Bounds on the magnetization curve of the spin-1/2 Heisenberg antiferromagnet on the diamond-decorated simple cubic lattice, J = (1/5, 1)

Spins 1/2 sit on the infinite simple cubic lattice with every bond replaced by a bonded pair of sites, each joined to both its ends. Its 3D cell has seven sites (A, B1 to B6), and B1(0,1,0) is B1 shifted by (0,1,0) cells. Each cell's 15 bonds form two symmetry classes:
class 1, J₁ = 1/5: A–B1, A–B1(0,1,0), A–B2, A–B2(0,1,0), A–B3, A–B3(−1,0,0), A–B4, A–B4(−1,0,0), A–B5, A–B5(0,0,1), A–B6, A–B6(0,0,1) (making a connected net)
class 2, J₂ = 1: B1–B2, B3–B4, B5–B6 (making dimers)
H = Σ J Sᵢ·Sⱼ − h Σ Sᶻᵢ counts each bond once, with ħ = 1. Bound the ground-state energy per site e at every h ≥ 0, and the field h* at which all spins become polarized.

Decimal bounds and ranges are rounded outwards (lower ends down, upper ends up), the cone's coefficient of sin²θ up and its highest h down. Nonzero gaps and the trial energy's size come from the rounded bounds.

Let c₁, c₂ be the mean of ⟨S·S⟩ over each class, and m that of ⟨Sᶻ⟩, which by site letter is m = (1/7)m(A) + (6/7)m(B). Then e = (12/35)c₁ + (3/7)c₂ − hm. A piece with total spin T has Tᶻ ≤ T, so any rising line under its levels, plotted against T, is an operator inequality in Tᶻ. Averaged over the piece's symmetry copies, it holds for these means in any state. S₁, S₂, … are a piece's spins as listed, and a sum of spins shares its letter with its quantum number.

The bond A–B1 has levels −3/4, 1/4 at T = 0, 1, so c₁ ≥ max[−3/4, m(A) + m(B) − 3/4].
The bond B1–B2 likewise gives c₂ ≥ max[−3/4, 2m(B) − 3/4].
(a) On the triangle {A, B1, B2}, T = S₁+S₂+S₃ gives S₁·S₂ + S₁·S₃ + S₂·S₃ = (1/2)T(T+1) − 9/8. Its lowest level for each T is −3/4, 3/4 at T = 1/2, 3/2, and Tᶻ averages to m(A) + 2m(B). So
  2c₁ + c₂ ≥ max[−3/4, (3/2)m(A) + 3m(B) − 3/2].
(b) On the bow tie {A, B1, B2, B3, B4}, K = S₂+S₃, L = S₄+S₅, M = K+L and T = S₁+M give 2S₁·M + S₄·S₅ + S₂·S₃ = T(T+1) − M(M+1) + (1/2)L(L+1) + (1/2)K(K+1) − 9/4. Its lowest level for each T is −5/2, −5/2, 5/2 at T = 1/2, 3/2, 5/2, and Tᶻ averages to m(A) + 4m(B). So
  8c₁ + 2c₂ ≥ max[−5/2, 5m(A) + 20m(B) − 10].

Minimizing e under these, with c₁ ≤ 1/4, c₂ ≤ 1/4, |m(A)| ≤ 1/2 and |m(B)| ≤ 1/2, gives a broken line:
h | optimal c₁, c₂ | optimal m(A), m(B) | e ≥
0 to 9/10 | 0, −3/4 | 1/2, 0 | −9/28 − (1/14)h
9/10 to 36/35 | −1/4, −1/4 | 0, 1/4 | −27/140 − (3/14)h
36/35 to 8/5 | −11/32, 1/8 | −1/4, 7/16 | −9/140 − (19/56)h
above 8/5 | 1/4, 1/4 | 1/2, 1/2 | 27/140 − (1/2)h
As e is concave in h, and its slope is at least −1/2, only the corners need proof, each by a positive combination of the inequalities:
  h = 0: e = (9/35)c₂ + (6/35)(2c₁ + c₂) ≥ −27/140 − 9/70 = −9/28
  h = 9/10: e = (9/35)(c₂ − 2m(B)) + (3/35)(2c₁ + c₂) + (3/70)(4c₁ + 2c₂ − 3m(A) − 6m(B)) ≥ −27/140 − 9/140 − 9/70 = −27/70
  h = 36/35: e = (72/245)(c₂ − 2m(B)) + (12/245)(4c₁ + 2c₂ − 3m(A) − 6m(B)) + (9/245)(4c₁ + c₂) ≥ −54/245 − 36/245 − 9/196 = −81/196
  h = 8/5: e = (11/35)(c₂ − 2m(B)) + (1/35)(4c₁ + 2c₂ − 3m(A) − 6m(B)) + (1/35)(8c₁ + 2c₂ − 5m(A) − 20m(B)) ≥ −33/140 − 3/35 − 2/7 = −17/28

Trial states give upper bounds. In the cone state the spins have azimuth 0° at A, 255° at B1, 100° at B2, 260° at B3, 105° at B4, 105° at B5, 260° at B6, advancing by 0°, 5° and 0° per cell along the axes, and one polar angle θ. So e ≤ −0.1156 sin²θ + (27/140) cos²θ − (1/2)h cos θ, which is least at cos θ ≈ 0.8105 h, up to 1.
State 1 has each class-2 bond at its lowest level with T = Tᶻ = 0, and the other spins up: c₁ = 0, c₂ = −3/4 and m = 1/14, so e ≤ −9/28 − (1/14)h.
State 2 has all spins up: c₁ = 1/4, c₂ = 1/4 and m = 1/2, so e ≤ 27/140 − (1/2)h.

The pieces are added one at a time below. Gaps are relative to 0.321, the size of the trial energy at h = 0. The last column is what the inequalities allow once e is at most the trial energy, before that is rounded.
h | e ≥ from bonds | with (a) | with (b) | e ≤ | gap | m over its saturated value
0 | −0.579 | −0.322 | −0.322 | −0.321 (state 1) | 0% (both are −9/28) | ≤ 0.15
0.25 | −0.579 | −0.340 | −0.340 | −0.339 (state 1) | 0% (both are −19/56) | 1/7
0.5 | −0.579 | −0.358 | −0.358 | −0.357 (state 1) | 0% (both are −5/14) | 1/7
0.75 | −0.579 | −0.375 | −0.375 | −0.375 (state 1) | 0% | 1/7
1 | −0.579 | −0.422 | −0.408 | −0.392 (state 1) | 5.0% | 0.14 to 0.72
1.25 | −0.597 | −0.511 | −0.489 | −0.432 (state 2) | 18% | 0.26 to 1.00
1.5 | −0.686 | −0.600 | −0.574 | −0.557 (state 2) | 5.3% | 0.61 to 1.00

For 0 < h < 9/10 the lower bound meets state 1, which proves a magnetization plateau at m = 1/14, or 1/7 of saturation. Above h = 8/5 the lower bound equals the polarized state's energy, so h* ≤ 8/5. The cone is lower than that state up to h = 1.233. Small tilts εu, with u = 6, −1, −1, −1, −1, −1, −1 on A, B1, B2, B3, B4, B5, B6, do better. As Σ(uᵢ − uⱼ)² is 588 and 0 by class, they change a cell's energy by ε²/2 times hΣSᵢuᵢ² − ΣJSᵢSⱼ(uᵢ − uⱼ)² = 21h − 147/5, which is negative for h < 7/5. So 1.400 ≤ h* ≤ 1.600.